Levels of a power-law potential, bounded by its classical partition function

In the continuum in three dimensions, H = −∇² + V(r) (ħ = 1, mass ½), with V(r) = r^(2/3). Bound the lowest level E for ℓ = 0, 1, 2, 3, 5, 7 and 9, from integrals of the Boltzmann factor e^(−tV). Errors, in brackets, are relative to the kinetic energy.

Bounds are rounded outwards (lower ones down, upper ones up). Errors come from the printed numbers, unless stated otherwise.

Dividing out r^ℓ makes each of these levels a ground state in D = 3 + 2ℓ dimensions. There the classical partition function is Z = cJ/t^(D/2), with J = ∫r^(D−1) e^(−tV) dr and c = 2^(1−D)/Γ(D/2). Golden–Thompson gives e^(−tE) ≤ Z for every t (Symanzik's bound). One can instead bound the kinetic energy by the density's entropy (log-Sobolev), and then use Gibbs' variational principle. That raises the bound to E ≥ (D ln(e/2) − ln Z)/t, which is exact for an oscillator. For comparison, Hardy's inequality gives E ≥ min[V + 0.25(D − 2)²/r²]. From above, ψ = e^(−tV/2) has the energy ⟨V⟩ + 0.25t²⟨V′²⟩, where V′ = 2/(3r^(1/3)). Integrals are enclosed in interval arithmetic, and errors are measured from the middle of a validated node count's interval.

For ℓ = 0, D = 3, c = 1/(2√π), J = 3Γ(9/2)/(2t^(9/2)) and 2.0223 < E < 2.0224, with a kinetic energy near 0.506.
- Hardy's inequality gives the minimum of V + 0.25/r², at r ≈ 0.90, so E ≥ 1.24 (155%).
- Symanzik, at t = 3.5: J ≈ 0.06215 and ln Z ≈ −5.923, so E ≥ 1.692 (65%).
- Log-Sobolev, at t = 3: J ≈ 0.12436, so tE is at least about 0.9206 + 4.9980, and E ≥ 1.972 (10%). Numerically, Gibbs' step causes 85% of the unrounded error.
- The trial state, at t = 2.6: ⟨V⟩ ≈ 1.7308 and ⟨V′²⟩ ≈ 0.330159, so E ≤ 2.289 (53%).

The log-Sobolev bound in the other sectors:
ℓ | c | t | J | ln Z | lower
1 | 1/(12√π) | 3.8 | 0.12585 | −8.4674 | 2.632 (6.4%)
2 | 1/(120√π) | 4.4 | 0.29797 | −11.7562 | 3.160 (4.7%)
3 | 1/(1680√π) | 5 | 0.94000 | −15.3033 | 3.612 (3.9%)
5 | 1/(665280√π) | 5.9 | 38.667 | −21.8625 | 4.381 (2.7%)
7 | 1/(518918400√π) | 6.8 | 2732.9 | −29.0203 | 5.034 (2.1%)
9 | 1/(670442572800√π) | 7.5 | 601520 | −35.6528 | 5.612 (1.7%)

The other two lower bounds, the trial state's upper bound, and the true level with its uncertified kinetic energy:
ℓ | Hardy | Symanzik | trial state | E between | ⟨T⟩
1 | 2.149 (79%) | 2.257 (62%) | 2.876 (30%) | 2.6746 and 2.6747 | 0.669
2 | 2.774 (53%) | 2.710 (61%) | 3.367 (21%) | 3.1979 and 3.1980 | 0.799
3 | 3.282 (40%) | 3.099 (60%) | 3.796 (16%) | 3.6472 and 3.6473 | 0.912
5 | 4.11 (27%) | 3.75 (60%) | 4.54 (12%) | 4.4110 and 4.4111 | 1.10
7 | 4.80 (21%) | 4.31 (59%) | 5.17 (8.6%) | 5.0610 and 5.0611 | 1.27
9 | 5.40 (17%) | 4.81 (59%) | 5.733 (6.8%) | 5.6365 and 5.6366 | 1.41

Hardy beats Symanzik for ℓ = 2, 3, 5, 7 and 9, but never beats log-Sobolev here.